Moment hierarchy for the spin-1/2 Heisenberg model on the square-kagome lattice with the diameters of its octagons, J = (1, 1, 0.4, 0.5)

Spins 1/2 sit on the infinite square-kagome lattice with the diameters of its octagons. Its 2D cell has six sites (A1, A2, B1 to B4), and B3(0,1) is B3 shifted by (0,1) cells. Each cell's 16 bonds form four symmetry classes:
class 1, J₁ = 1: A1–B1, A1–B2, A1–B3(0,1), A1–B4(0,1), A2–B1, A2–B2(−1,0), A2–B3, A2–B4(−1,0) (making a connected net)
class 2, J₂ = 1: B1–B2, B1–B3, B2–B4, B3–B4 (making squares)
class 3, J₃ = 0.4: A1–A1(1,0), A2–A2(0,1) (diameters, making chains)
class 4, J₄ = 0.5: B1–B4(−1,1), B2–B3(1,1) (diameters, making dimers)
H = Σ J Sᵢ·Sⱼ counts each bond once, with ħ = 1. Bound the ground-state energy per site, e.

Bounds and proved ranges are rounded outwards (lower ends down, upper ends up), and a tiny safety margin can shift even round values. Gaps and percentages come from the printed numbers.

Let c₁, c₂, c₃, c₄ be the means of ⟨S·S⟩ over each class. Then e = (4/3)c₁ + (2/3)c₂ + (2/15)c₃ + (1/6)c₄. Adding angular momenta shows c₄ ≥ −3/4 on a bond, 2c₁ + 2c₂ + c₄ ≥ −7/4 on a five-arm star (B1, A1, A2, B2, B3, B4(−1,1)), 4c₁ + 2c₃ ≥ −2 on a six-arm star (A1, B1, B2, A1(1,0), A1(−1,0), B3(0,1), B4(0,1)) and 2c₁ + c₂ ≥ −3/4 on a triangle (A1, B1, B2). Multiplying by 1/30, 2/15, 1/15 and 0.4 and summing gives e ≥ −0.6917.

Any state bounds e from above. These repeat a unit along the given cell vectors, perhaps with commuting or disjoint gates on top, so that interval arithmetic can evaluate them on the infinite lattice.
optimized unit | repeated by | e ≤
24 unentangled spins | (2,0) (0,2) | −0.325 + 10⁻⁶
24 spins with 64 commuting gates exp(−iθSᶻSᶻ), one a bond, in local axes | (2,0) (0,2) | −0.4342
one 16-site and one 8-site cluster | (2,−2) (1,1) | −0.4370
one 16-site and one 8-site cluster joined by five 4-site gates | (2,0) (0,2) | −0.4516

The matrix ⟨P†Q⟩ over any list of operators is positive semidefinite in every state. A ground state averaged over symmetries keeps its energy, so entries can be equated under translations and 8 point operations, and many vanish or coincide by spin symmetries and time reversal. Optimizing over the remaining entries, or moments, is a semidefinite program, whose dual certificate is verified in interval arithmetic. Lists are centred on A1 and B1, with 1 included, and reach is the sum of an operator's sites' distances from the centre, in bonds. For example, with A1, B1, A1(1,0) as sites 0 to 2, the matrix's real part, summed over components, includes
P \ Q | S₀ | S₁ | S₂ | iS₀×S₁ | iS₀×S₂
S₀ | 3/4 | c₁ | c₃ | −c₁ | −c₃
S₁ | c₁ | 3/4 | ⟨S₁·S₂⟩ | c₁ | 0
S₂ | c₃ | ⟨S₁·S₂⟩ | 3/4 | 0 | c₃
iS₀×S₁ | −c₁ | c₁ | 0 | 3/8 − (1/2)c₁ | (1/2)⟨S₁·S₂⟩
iS₀×S₂ | −c₃ | 0 | c₃ | (1/2)⟨S₁·S₂⟩ | 3/8 − (1/2)c₃

rung | operators added (how many at each centre) | moments | e ≥ | relative gap to −0.4516 | uncertified c₁, c₂, c₃, c₄ | seconds
1 | Sᵢ to reach 1 (7+6) | 13 | −0.9751 | 116% | −0.38, −0.38, −0.75, −0.75 | <0.1
2 | Sᵢ to reach 2 (25+21) | 51 | −0.9751 | 116% | −0.37, −0.38, −0.75, −0.75 | <0.1
3 | Sᵢ·Sⱼ on bonds to reach 4 (46+36) | 219 | −0.6769 | 50% | −0.25, −0.25, −0.54, −0.63 | <0.1
4 | Sᵢ×Sⱼ on bonds to reach 3 (30+25) | 440 | −0.5771 | 28% | −0.24, −0.28, −0.25, −0.27 | 0.2
5 | rank-2 SᵢSⱼ on bonds to reach 3 (30+25) | 440 | −0.5771 | 28% | −0.24, −0.28, −0.25, −0.27 | 0.2
6 | products of spins two steps apart to reach 2 (93+69) | 1281 | −0.5584 | 24% | −0.23, −0.25, −0.26, −0.33 | 1
7 | three-spin products to reach 3 (148+112) | 1281 | −0.5279 | 17% | −0.21, −0.23, −0.27, −0.31 | 3
8 | Sᵢ·Sⱼ on bonds to reach 6 (110+96); Sᵢ×Sⱼ on bonds to reach 4 (46+36); rank-2 SᵢSⱼ on bonds to reach 4 (46+36); products of spins two steps apart to reach 3 (177+141) | 3642 | −0.5230 | 16% | −0.21, −0.24, −0.26, −0.30 | 19
Rank 2 is the symmetric traceless part of the tensor product, and pairs two steps apart get all three products. Three-spin products live on connected triples, as Sᵢ(Sⱼ·Sₖ) and Sᵢ·(Sⱼ×Sₖ). The levels of a two-arm star require 2c₃ ≥ −1, but rungs 1, 2 and 3 have −1.50, −1.50 and −1.08. Rung 4 has −0.50.

Starting from rung 7's −0.5279, each group of operators is either dropped or extended by one shell, and the extensions' gains were used to choose rung 8:
operators | e ≥ if dropped | next reach (how many) | moments | e ≥ if extended
Sᵢ | −0.5296 | 3 (57+49) | 2307 | −0.5275
Sᵢ·Sⱼ on bonds | −0.5287 | 5 (88+77) | 1899 | −0.5270
Sᵢ×Sⱼ on bonds | −0.5322 | 4 (46+36) | 1609 | −0.5275
rank-2 SᵢSⱼ on bonds | −0.5279 | 4 (46+36) | 1609 | −0.5279
products of spins two steps apart | −0.5294 | 3 (177+141) | 2290 | −0.5241
three-spin products | −0.5584 | not run | – | –
Dropping three-spin products costs most, 0.0305 or 40% of that rung's gap. Of the extensions that were run, that of products of spins two steps apart gains most, 0.0038 or 5.0% of that rung's gap. Adding Sᵢ·Sⱼ on bonds gained 0.2982 at first, but only 0.0008 of that is lost by dropping them now.

Rung 8 raises the −0.6917 worked out above to −0.5230, with a separate certificate that isn't printed. So −0.5230 ≤ e ≤ −0.4516, which is 0.1266 to 0.1980 below the unentangled state's −0.325. Diagonalizing 18 sites with periods (1,1) (1,−2) gives an uncertified −0.4770. Minimizing and maximizing a mean under rung 7 and e ≤ −0.4516 bounds it too.
symmetry-averaged mean | rung 8, uncertified | best trial state | proved range
c₁ | −0.210 | −0.191 | −0.320 to −0.036
c₂ | −0.235 | −0.210 | −0.481 to 0.062
c₃ | −0.261 | −0.159 | not run
c₄ | −0.303 | −0.218 | −0.614 to 0.180
S·S on A1–B3 (2 steps) | 0.078 | not run | −0.182 to 0.185
S·S on A1–A2 (2 steps) | 0.011 | not run | −0.251 to 0.224
S·S on A1–A1(0,1) (3 steps) | −0.162 | not run | ≥ −0.660
S·S on A1–B3(1,0) (3 steps) | −0.107 | not run | not run
S·S on A1–B1(0,−1) (4 steps) | 0.128 | not run | not run

At other values of the spin S, rung 7 and a state with commuting gates, its repeating unit and angles chosen afresh for each row, give these bounds, beside the rung's uncertified means, all divided by S²:
S | e/S² ≥ | e/S² ≤ | relative gap | c₁ | c₂ | c₃ | c₄ | S·S on A1–B3
1 | −1.7264 | −1.5155 | 14% | −0.69 | −0.75 | −0.96 | −1.04 | 0.45
3/2 | −1.5764 | −1.4428 | 9.3% | −0.62 | −0.66 | −0.98 | −1.04 | 0.47
2 | −1.5035 | −1.4067 | 6.9% | −0.59 | −0.62 | −0.99 | −1.04 | 0.48
5/2 | −1.4607 | −1.3851 | 5.5% | −0.57 | −0.59 | −0.99 | −1.03 | 0.48
3 | −1.4326 | −1.3708 | 4.5% | −0.56 | −0.58 | −0.99 | −1.03 | 0.49